The order of the low levels of H₇⁵⁺ (pentagonal bipyramid, R = 1.25 bohr)

Two electrons move in the continuum around fixed nuclei: H(1) and H(2) are the poles of a pentagonal bipyramid with every edge R, and H(3), H(4), H(5), H(6) and H(7) go round its equator, where R = 1.25. In atomic units Ĥ = h₁ + h₂ + 1/r₁₂, with h = −∇²/2 − 1/r_H(1) − 1/r_H(2) − 1/r_H(3) − 1/r_H(4) − 1/r_H(5) − 1/r_H(6) − 1/r_H(7). Energies omit the nuclear repulsion, 15·1/1.25 + 1/1.314 + 5·1/2.023 ≈ 15.233. The point group is D5h, with H(1) at (0, 0, 0.66) and H(3) at (1.06, 0, 0) and the others placed by symmetry. Levels are numbered 1¹A₁′, 2¹A₁′, … in each sector. How much of their order can be proved?

Bounds are rounded outwards (lower ones down, upper ones up). Gaps come from the printed numbers.

The states of h below −1.86 are counted by the eigenvalues above 1 of its Birman–Schwinger kernel. Expanding that in 980 Sturmians, with a bound on the rest, shows that eigenvalue number 14 is at most 0.941, so there are only 13: 3×a₁′ + 2×e₁′ + 2×a₂″ + e₂′ + e₁″. Gaussian orbitals |i⟩ approximate those, and 2×a₁′ + e₂′ + e₁″ more allow for correlation. Bounds on their residuals prove h ≥ Σ eᵢ|i⟩⟨i| − 1.86(1 − P), where P projects on all 19. These are the main ones used below, with their radius about the centre of charge, their mean inverse distance from each kind of centre (which shows where they sit) and their e:

orbital | √⟨r²⟩ | ⟨1/r_H(1)⟩ | ⟨1/r_H(3)⟩ | e
1a₁′ | 0.957 | 1.18 | 0.91 | −5.612
1e₁′ | 1.31 | 0.81 | 0.88 | −4.077
1a₂″ | 1.28 | 1.15 | 0.71 | −3.782
2a₁′ | 1.81 | 0.77 | 0.66 | −2.865
1e₂′ | 1.7 | 0.63 | 0.75 | −2.725
3a₁′ | 1.9 | 0.70 | 0.57 | −2.454

Without repulsion a configuration has its bare energy, the sum of its e. A state with an electron outside P is only known to lie above −5.612 − 1.86 = −7.472, a ceiling on every bound from these orbitals. Bazley's projection restores part of the repulsion: by Cauchy–Schwarz, 1/r₁₂ is at least the operator that is (Q r₁₂ Q)⁻¹ on a set Q of configurations and 0 elsewhere, so that replacement lowers every level. Here Q holds all 361 products, and the true Ĥ in the same space gives upper bounds (30 s). Each gap is relative to the level's distance below the one-electron ion at −5.611.

level | leading configuration (uncertified) | its bare energy | lower | upper | gap
1¹A₁′ | (1a₁′)² 98% | −5.612 − 5.612 = −11.224 | −10.317 | −10.261 | 1.2%
1³E₁′ | 1a₁′ 1e₁′ 99% | −5.612 − 4.077 = −9.689 | −9.064 | −9.040 | 0.70%
1¹E₁′ | 1a₁′ 1e₁′ 97% | −5.612 − 4.077 = −9.689 | −8.843 | −8.752 | 2.9%
1³A₂″ | 1a₁′ 1a₂″ 99% | −5.612 − 3.782 = −9.394 | −8.747 | −8.722 | 0.80%
1¹A₂″ | 1a₁′ 1a₂″ 96% | −5.612 − 3.782 = −9.394 | −8.544 | −8.453 | 3.2%
1³A₁′ | 1a₁′ 2a₁′ 97% | −5.612 − 2.865 = −8.477 | −7.926 | −7.898 | 1.2%
2¹A₁′ | 1a₁′ 2a₁′ 91% | −5.612 − 2.865 = −8.477 | −7.847 | −7.774 | 3.4%
1¹E₂′ | 1a₁′ 1e₂′ 74% | −5.612 − 2.725 = −8.337 | −7.794 | −7.768 | 1.2%
1³E₂′ | 1a₁′ 1e₂′ 99% | −5.612 − 2.725 = −8.337 | −7.768 | −7.726 | 2.0%
1³A₂′ | (1e₁′)² 99% | −4.077 − 4.077 = −8.154 | −7.549 | −7.517 | 1.7%
3¹A₁′ | 1a₁′ 3a₁′ 79% | −5.612 − 2.454 = −8.066 | −7.544 | −7.518 | 1.4%
2³A₁′ | 1a₁′ 3a₁′ 97% | −5.612 − 2.454 = −8.066 | −7.536 | −7.500 | 1.9%

The same calculation puts every other level at −7.472 or above, so exactly 4·1 + 2·2 + 4·3 + 2·6 = 32 states lie lower, counting each level's spin and spatial degeneracy. The proved order is 1¹A₁′ < 1³E₁′ < 1¹E₁′ < 1³A₂″ < 1¹A₂″ < 1³A₁′ < {2¹A₁′, 1¹E₂′, 1³E₂′} < {1³A₂′, 3¹A₁′, 2³A₁′}, with chains of overlapping enclosures in braces. Within braces, 2¹A₁′ lies below 1³E₂′.

Separate Temple–Lehmann bounds with correlated Gaussians narrow 1¹A₁′ to [−10.2688716, −10.2688228], 1³E₁′ to [−9.043798, −9.043627] and 1¹E₁′ to [−8.771071, −8.770600].

Where one configuration makes up at least half of both a triplet and a singlet of the same symmetry, the best of these enclosures test Hund's rule. The means are those of the pure configuration in each spin:

configuration | levels | ⟨r₁₂⟩ | ⟨1/r₁₂⟩ | singlet − triplet | lower level
1a₁′ 1e₁′ | 1³E₁′, 1¹E₁′ | 1.72, 1.29 | 0.664, 0.995 | [0.272556, 0.273198] | triplet
1a₁′ 1a₂″ | 1³A₂″, 1¹A₂″ | 1.66, 1.29 | 0.689, 1.01 | [0.178, 0.294] | triplet
1a₁′ 2a₁′ | 1³A₁′, 2¹A₁′ | 1.93, 1.85 | 0.601, 0.775 | [0.051, 0.152] | triplet
1a₁′ 1e₂′ | 1³E₂′, 1¹E₂′ | 1.84, 1.81 | 0.625, 0.712 | [−0.068, 0.000] | undecided
1a₁′ 3a₁′ | 2³A₁′, 3¹A₁′ | 2.02, 1.99 | 0.576, 0.646 | [−0.044, 0.018] | undecided